Limits on short-range order in an alloy on the breathing kagome lattice

The infinite breathing kagome lattice has sites (0,0), (2,0), (0,2), repeated with periods (5,0) and (0,5), with metric R² = x² + xy + y². A fraction θ of the sites hold solute atoms (n = 1), and the rest host atoms (n = 0). Each symmetry class of pairs has a mean P = ⟨nᵢnⱼ⟩ and a Warren–Cowley parameter α = (P − θ²)/(θ − θ²).

class | R² | example | pairs per site
1 | 4 | (0,0) to (2,0) | 1
2 | 9 | (−3,0) to (0,0) | 1
3 | 19 | (−3,0) to (0,2) | 2

Bound α₃ from both sides, over all arrangements with (θ, α₁, α₂) = (1/2, 0.15, 0.05), (1/6, 0.75, 0.1), (1/2, −0.3, 0.25), (1/5, 0.05, 0.15) or (1/3, 0.25, −0.2).

An inequality that holds in every state of a small cluster can be averaged over all the cluster's symmetry images. That makes it a linear constraint on the moments (θ, P₁, P₂, P₃) in any configuration, periodic or not. Below, a, b, c, … are the values on a cluster's sites, in order, and brackets give the classes of their pairs. Coexisting domains of periodic structures attain any weighted mean of their moments.

For (1/2, 0.15, 0.05), P = (1 + α)/4.
On the equilateral triangle a (0,0), b (2,0), c (0,2) [all pairs in class 1], the integer N = a+b+c has ⟨N⟩ = 3θ and ⟨N²⟩ = 3θ + 6P₁, so (N−1)(N−2) ≥ 0 gives L₁ = 1 − 3θ + 3P₁ ≥ 0.
P₁ = (3θ + L₁ − 1)/3 ≥ 1/6, so α₁ ≥ −1/3. Let I be solute atoms only where y ≡ 2 mod 5 (3-site cell), with moments (1/3, 0, 0, 0). Let II be host atoms only where x ≡ 2 mod 5 (3-site cell), with moments (2/3, 1/3, 1/3, 1/3). The mixture (1/2) I + (1/2) II attains it.
On (0,0), (2,0) [in class 1], L₂ = ⟨b(1−a)⟩ = θ − P₁ ≥ 0.
P₁ = θ − L₂ ≤ 1/2, so α₁ ≤ 1. Let III be the pure host, with moments (0, 0, 0, 0). Let IV be the pure solute, with moments (1, 1, 1, 1). The mixture (1/2) III + (1/2) IV attains it.

Now fix α₁ = 0.15, so that P₁ = 23/80.
On the equilateral triangle a (0,−3), b (−3,0), c (0,0) [all pairs in class 2], (a+b+c−1)(a+b+c−2) ≥ 0 gives L₃ = 1 − 3θ + 3P₂ ≥ 0.
P₂ = (3θ + L₃ − 1)/3 ≥ 1/6, so α₂ ≥ −1/3. Let V be solute atoms only where x − y ≡ 0, 2, 13 mod 15 (9-site cell), with moments (1/3, 1/3, 0, 0). The mixture (11/80) I + (29/80) V + (1/2) II attains it.
On (−3,0), (0,0) [in class 2], L₄ = ⟨a(1−b)⟩ = θ − P₂ ≥ 0.
P₂ = θ − L₄ ≤ 1/2, so α₂ ≤ 1. Let VI be solute atoms only where x − y ≡ 0 mod 3 (9-site cell), with moments (1/3, 0, 1/3, 0). The mixture (3/40) III + (51/80) VI + (23/80) IV attains it.

Now fix α₂ = 0.05, so that P₁ = 23/80 and P₂ = 21/80.
On (5,0), (0,2), (2,5) [all pairs in class 3], (a+b+c−1)(a+b+c−2) ≥ 0 gives L₅ = 1 − 3θ + 3P₃ ≥ 0.
P₃ = (3θ + L₅ − 1)/3 ≥ 1/6, so α₃ ≥ −1/3. Let VII be solute atoms only where y ≡ 0 mod 2 (6-site cell), with moments (1/2, 1/2, 1/6, 1/6). The mixture (23/80) VI + (1/16) V + (3/10) VII + (7/20) II attains it.
On (−3,0), (0,0), (0,2) [bc in class 1; ab in 2; ac in 3], (a+b−c)(a+b−c−1) ≥ 0 gives L₆ = θ − P₁ + P₂ − P₃ ≥ 0.
P₃ = θ − P₁ + P₂ − L₆ ≤ 19/40, so α₃ ≤ 9/10. Let VIII be host atoms only where x − y ≡ 0, 7, 8 mod 15 (9-site cell), with moments (2/3, 1/3, 1/3, 2/3). The mixture (19/80) III + (3/40) V + (51/80) VIII + (1/20) IV attains it. These bounds on α₃ span 62% of a lone pair's range, −1 to 1.

For (1/6, 0.75, 0.1), P = (1 + 5α)/36, so P₁ = 19/144 and P₂ = 1/24.
On the sites of L₆, (a−b+c)(a−b+c−1) ≥ 0 gives L₇ = θ − P₁ − P₂ + P₃ ≥ 0.
P₃ = P₁ + P₂ + L₇ − θ ≥ 1/144, so α₃ ≥ −3/20. The mixture (37/72) III + (5/48) VI + (3/8) V + (1/144) IV attains it.
P₃ = θ − P₁ + P₂ − L₆ ≤ 11/144, so α₃ ≤ 7/20. The mixture (89/144) III + (13/48) V + (5/48) VIII + (1/144) IV attains it. These bounds on α₃ span 42% of a lone pair's range, −1/5 to 1.

For (1/2, −0.3, 0.25), P = (1 + α)/4, so P₁ = 7/40 and P₂ = 5/16.
P₃ = (3θ + L₅ − 1)/3 ≥ 1/6, so α₃ ≥ −1/3. The mixture (3/80) I + (7/16) VI + (1/40) V + (1/2) II attains it.
On the sites of L₆, (b+c−a)(b+c−a−1) ≥ 0 gives L₈ = θ + P₁ − P₂ − P₃ ≥ 0.
P₃ = θ + P₁ − P₂ − L₈ ≤ 29/80, so α₃ ≤ 9/20. Let IX be solute atoms only where x − y ≡ 0, 7, 8 mod 15 (9-site cell), with moments (1/3, 0, 0, 1/3). The mixture (1/40) III + (3/80) IX + (33/80) VI + (21/40) VIII attains it. These bounds on α₃ span 39% of a lone pair's range, −1 to 1.

For (1/5, 0.05, 0.15), P = (1 + 4α)/25, so P₁ = 6/125 and P₂ = 8/125.
Trivially P₃ ≥ 0, so α₃ ≥ −1/4. The mixture (2/5) III + (33/125) I + (24/125) VI + (18/125) V attains it.
P₃ = θ + P₁ − P₂ − L₈ ≤ 23/125, so α₃ ≤ 9/10. The mixture (68/125) III + (33/125) IX + (6/125) VI + (18/125) VIII attains it. These bounds on α₃ span 92% of a lone pair's range, −1/4 to 1.

For (1/3, 0.25, −0.2), P = (1 + 2α)/9, so P₁ = 1/6 and P₂ = 1/15.
Trivially P₃ ≥ 0, so α₃ ≥ −1/2. The mixture (3/10) I + (1/5) VI + (1/2) V attains it.
P₃ = θ − P₁ + P₂ − L₆ ≤ 7/30, so α₃ ≤ 11/20. The mixture (1/5) III + (3/10) IX + (3/10) V + (1/5) VIII attains it. These bounds on α₃ span 70% of a lone pair's range, −1/2 to 1.

The searches whose results were kept took 0.01 s, with candidate clusters and inequalities already listed.